Weighted cluster bounds for the Hubbard model on a chain with four-rings and four sites per cell at n = 1

Spin-½ electrons move on an infinite one-dimensional lattice with sites A, B, C and D in each cell. Each cell's bonds, with the far end's cell offset in brackets, are of five types:
  α: A–C
  β: A–D
  γ: B–C
  δ: A–A(1)
  ζ: D–D(1)
Coordination numbers are 4 for A, 1 for B, 2 for C, and 3 for D.

  H = −Σ_bonds t T_ij + Σ_sites (U/2) q_i²,

with T_ij = Σ_σ (c†_iσ c_jσ + h.c.) and q_i = n_i − 1. Here t = 1 and U = 1. There is n = 1 electron per site, and e is the ground-state energy per site. How well do clusters of 2 to 8 sites, and stars, bound e from below?

Bounds are rounded outwards (lower ones down, upper ones up), and levels are rounded down unless marked “about”. Unless stated otherwise, gaps and percentages come from the printed numbers.

Single bonds. Sharing each site's terms equally among its bonds writes H as a sum of two-site operators h.
  α, 1 per cell (1 = A, 2 = C): h = −T_12 + 0.125 q_1² + 0.25 q_2². With N = 0 to 4 electrons the lowest levels are 0.375, 0.1875 − 0.0625√257 ≥ −0.8145, 0.1875 − 0.0625√1033 ≥ −1.8213, 0.1875 − 0.0625√257 ≥ −0.8145 and 0.375.
  β, 1 per cell (1 = A, 2 = D): h = −T_12 + 0.125 q_1² + (1/6) q_2². The levels are 7/24, 7/48 − (1/48)√2305 ≥ −0.8544, −1.8595, 7/48 − (1/48)√2305 ≥ −0.8544 and 7/24.
  γ, 1 per cell (1 = B, 2 = C): h = −T_12 + 0.5 q_1² + 0.25 q_2². The levels are 0.75, 0.375 − 0.125√65 ≥ −0.6328, 0.375 − 0.125√265 ≥ −1.6599, 0.375 − 0.125√65 ≥ −0.6328 and 0.75.
  δ, 1 per cell (1 = A, 2 = A): h = −T_12 + 0.125(q_1² + q_2²). The levels are 0.25, −0.875, 0.125 − 0.125√257 ≥ −1.8790, −0.875 and 0.25.
  ζ, 1 per cell (1 = D, 2 = D): h = −T_12 + (1/6)(q_1² + q_2²). The levels are 1/3, −5/6, 1/6 − (1/6)√145 ≥ −1.8403, −5/6 and 1/3.
The minima add, so e ≥ [−1.8213 − 1.8595 − 1.6599 − 1.879 − 1.8403]/4 = −2.2650.

Stars. Give each site its own terms and half of each of its bonds. Its neighbours then enter through a single orbital 2, with hopping ½√(Σt²).
  A: Σt² = 4 × 1², so h = −T_12 + 0.5 q_1², with lowest level 0.25 − 0.25√65 ≥ −1.7656 at N = 2.
  B: Σt² = 1², so h = −0.5 T_12 + 0.5 q_1², with lowest level 0.25 − 0.25√17 ≥ −0.7808 at N = 2.
  C: Σt² = 2 × 1², so h = −√0.5 T_12 + 0.5 q_1², with lowest level 0.25 − 0.25√33 ≥ −1.1862 at N = 2.
  D: Σt² = 3 × 1², so h = −√0.75 T_12 + 0.5 q_1², with lowest level −1.5 at N = 2.
So e ≥ [−1.7656 − 0.7808 − 1.1862 − 1.5000]/4 ≥ −1.3082.

Upper bounds come from trial states. Uncorrelated sites, filled at random so as to minimize just the on-site terms, have energy 0. A Hartree–Fock state with no appreciable local spins and about equal densities on equivalent sites gives e ≤ −1.0848. Matrix-product states of bond dimension 16, 40 and 100 give e ≤ −0.9936, −1.0630 and −1.0890. A gap is the distance from a lower bound to −1.0890, relative to the energy 1.0890 gained over the uncorrelated sites.

Anderson's clusters. Averaging a ground state over the lattice's symmetries keeps its energy and gives equivalent terms equal means. So if a cluster operator h has the same total coefficient, for each type of term, as one cell of H, then 4e = ⟨h⟩, which is at least the lowest level λ of h over all sectors of particle number and Sᶻ. Particle–hole symmetry makes a chemical potential unnecessary. A cluster's means refer to the lowest state of h, or to a mixture if there are several. Several clusters (I, II, …) may share h, and then their λ add. In equal sharing, each of them counts once for every symmetric copy that it has per cell. The table gives the lower bound on e when each total is shared equally, and when the shares are optimized. Sites are named by position, so B1 is site B of cell 1.
row | sites | shape | bonds | largest sector | equal weights | optimized | gap | seconds
(a) | A0 B0 C0; A0 D0 A1; A0 D0 D1 | path; path; path | 1α 1γ; 1β 1δ; 1β 1ζ | 9 | −1.6326 | −1.6041 | 47% | 0.2
(b) | A0 B0 C0; A0 D0 D1; A0 C0 A1 | path; path; path | 1α 1γ; 1β 1ζ; 1α 1δ | 9 | −1.6402 | −1.5943 | 46% | 0.1
(c) | A0 D0 A1 D1; A0 B0 C0 D0 | 4-ring; path | 2β 1δ 1ζ; 1α 1β 1γ | 36 | −1.6042 | −1.4893 | 37% | 0.1
(d) | A0 C0 D0 A1 D1; A0 B0 C0 D0 A1 | 4-ring, one dangling site; tree | 1α 2β 1δ 1ζ; 1α 1β 1γ 1δ | 100 | −1.4968 | −1.4013 | 29% | 0.4
(e) | A0 B0 C0 D0 A1; A0 D0 A1 D1 D2 | tree; 4-ring, one dangling site | 1α 1β 1γ 1δ; 2β 1δ 2ζ | 100 | −1.3665 | −1.3296 | 22% | 0.4
(f) | A0 B0 C0 D0 A1 D1 | 4-ring, two dangling sites | 1α 2β 1γ 1δ 1ζ | 400 | −1.3952 | −1.3940 | 28% | 0.2
(g) | A0 B0 C0 D0 A1 C1 D1 | 4-ring, three dangling sites | 2α 2β 1γ 1δ 1ζ | 1225 | −1.3944 | −1.3661 | 25% | 2
(h) | A0 D0 A1 B1 C1 D1 A2 | 4-ring, three dangling sites | 1α 2β 1γ 2δ 1ζ | 1225 | −1.3158 | −1.2947 | 19% | 2
(i) | A0 D0 A1 B1 C1 D1 A2 D2 | two 4-rings, two dangling sites | 1α 3β 1γ 2δ 2ζ | 4900 | −1.2830 | −1.2306 | 13% | 9
With equal weights (f) and (g) each lose to some smaller cluster.

Number the sites as listed, from 1. Row (a) has bonds α 13, γ 23 in I, β 12, δ 13 in II and β 12, ζ 23 in III. Its optimized weights round to
  h on I = −T_13 − T_23 − 0.28 q_1² + 0.5 q_2² + 0.5 q_3².
  h on II = −0.5 T_12 − T_13 + 0.56 q_1² + 0.23 q_3² − 0.01 q_2².
  h on III = −0.5 T_12 − T_23 − 0.01 q_1² + 0.38 q_2² + 0.13 q_3².
With 0, 1, 2, … electrons the lowest levels are about 0.72, −1.05, −2.498, −2.541, −2.498, −1.05, 0.72 on I; 0.78, −0.73, −1.876, −1.878, −1.876, −0.73, 0.78 on II; 0.50, −0.87, −2.000, −1.998, −2.000, −0.87, 0.50 on III. The proved minima give e ≥ [−2.5406 − 1.8780 − 1.9997]/4 ≥ −1.6046. A separate certificate, not shown, has less rounded coefficients, and its own minima over all particle numbers give −1.6041.

Row (d) has bonds α 12, β 13 45, δ 14, ζ 35 in I and α 13, β 14, γ 23, δ 15 in II. Its optimized weights round to
  h on I = −0.27 T_12 − 0.51 T_13 − 0.47 T_45 − 0.7 T_14 − T_35 + 0.25 q_1² + 0.06 q_4² − 0.01 q_2² + 0.22 q_3² + 0.28 q_5².
  h on II = −0.73 T_13 − 0.02 T_14 − T_23 − 0.3 T_15 + 0.26 q_1² − 0.07 q_5² + 0.5 q_2² + 0.51 q_3².
The levels are about 0.80, −0.79, −2.27, −2.76, −3.169, −3.167, −3.169, −2.76, −2.27, −0.79, 0.80 on I; 1.20, −0.51, −1.90, −2.22, −2.437, −2.437, −2.437, −2.22, −1.90, −0.51, 1.20 on II. The proved minima give e ≥ [−3.1686 − 2.4374]/4 = −1.4015. A separate certificate with less rounded coefficients gives −1.4013.

Row (e) has bonds α 13, β 14, γ 23, δ 15 in I and β 12 34, δ 13, ζ 24 45 in II. Its optimized weights round to
  h on I = −T_13 − 0.17 T_14 − T_23 − 0.55 T_15 + 0.35 q_1² − 0.01 q_5² + 0.5 q_2² + 0.5 q_3².
  h on II = −0.35 T_12 − 0.48 T_34 − 0.45 T_13 − 0.63 T_24 − 0.37 T_45 + 0.13 q_1² + 0.03 q_3² − 0.02 q_2² + 0.48 q_4² + 0.04 q_5².
The levels are about 1.34, −0.58, −2.21, −2.73, −3.118, −3.118, −3.118, −2.73, −2.21, −0.58, 1.34 on I; 0.66, −0.58, −1.65, −1.96, −2.201, −2.201, −2.201, −1.96, −1.65, −0.58, 0.66 on II. The proved minima give e ≥ [−3.1177 − 2.2006]/4 ≥ −1.3296.

Row (h) has bonds α 35, β 12 36, γ 45, δ 13 37, ζ 26. In its certificate, h is the sum over rows of the coefficient times the average of the operators.
operators | equal share | mean at equal shares (uncertified) | optimized coefficient, rounded
T_ij on β bonds, total −1:
  T_12 | 1/2 | 0.61 | −0.43
  T_36 | 1/2 | 0.32 | −0.57
T_ij on δ bonds, total −1:
  T_13 | 1/2 | 0.80 | −0.6
  T_37 | 1/2 | 1.46 | −0.4
q_i² on A, total 0.5:
  q_1² | 1/3 | 0.23 | −0.01
  q_3² | 1/3 | 0.46 | 0.5
  q_7² | 1/3 | 0.39 | 0.01
q_i² on D, total 0.5:
  q_2² | 1/2 | 0.45 | 0.28
  q_6² | 1/2 | 0.43 | 0.22
The terms that leave no choice add −T_35 − T_45 − T_26 + 0.5 q_4² + 0.5 q_5².
The levels are about 2.00, −0.10, −2.00, −3.29, −4.44, −4.86, −5.178, −5.179, −5.178, −4.86, −4.44, −3.29, −2.00, −0.10, 2.00. The proved minimum gives e ≥ −5.1788/4 = −1.2947. Equal weights let ⟨T_37⟩ exceed ⟨T_13⟩ by 0.66, and the optimum brings both to about 1.19.

Reweighting (h) gains 0.0211, or 9.3% of its gap at equal weights. By the unrounded bounds of separate runs, reweighting only T_ij gives 55% of that gain and only q_i² gives 50%.

The gap 0.2057 of (h) splits among the terms of H by the difference of their uncertified means:
term | coefficient per site | mean in the bound | in the best trial state | part of the gap
T_ij on α bonds | −0.25 | 1.0012 | 0.8907 | 0.0276
T_ij on β bonds | −0.25 | 0.2940 | 0.6913 | −0.0993
T_ij on γ bonds | −0.25 | 1.6705 | 1.7085 | −0.0095
T_ij on δ bonds | −0.25 | 1.1898 | 0.8550 | 0.0837
T_ij on ζ bonds | −0.25 | 1.8684 | 1.0380 | 0.2076
Four smaller terms, not listed, make up −0.0045. These approximate parts add up to 0.2056.

Result: −1.2306 ≤ e ≤ −1.0890, a gap of 13%. The lower bound comes from row (i), by a separate certificate that is not shown.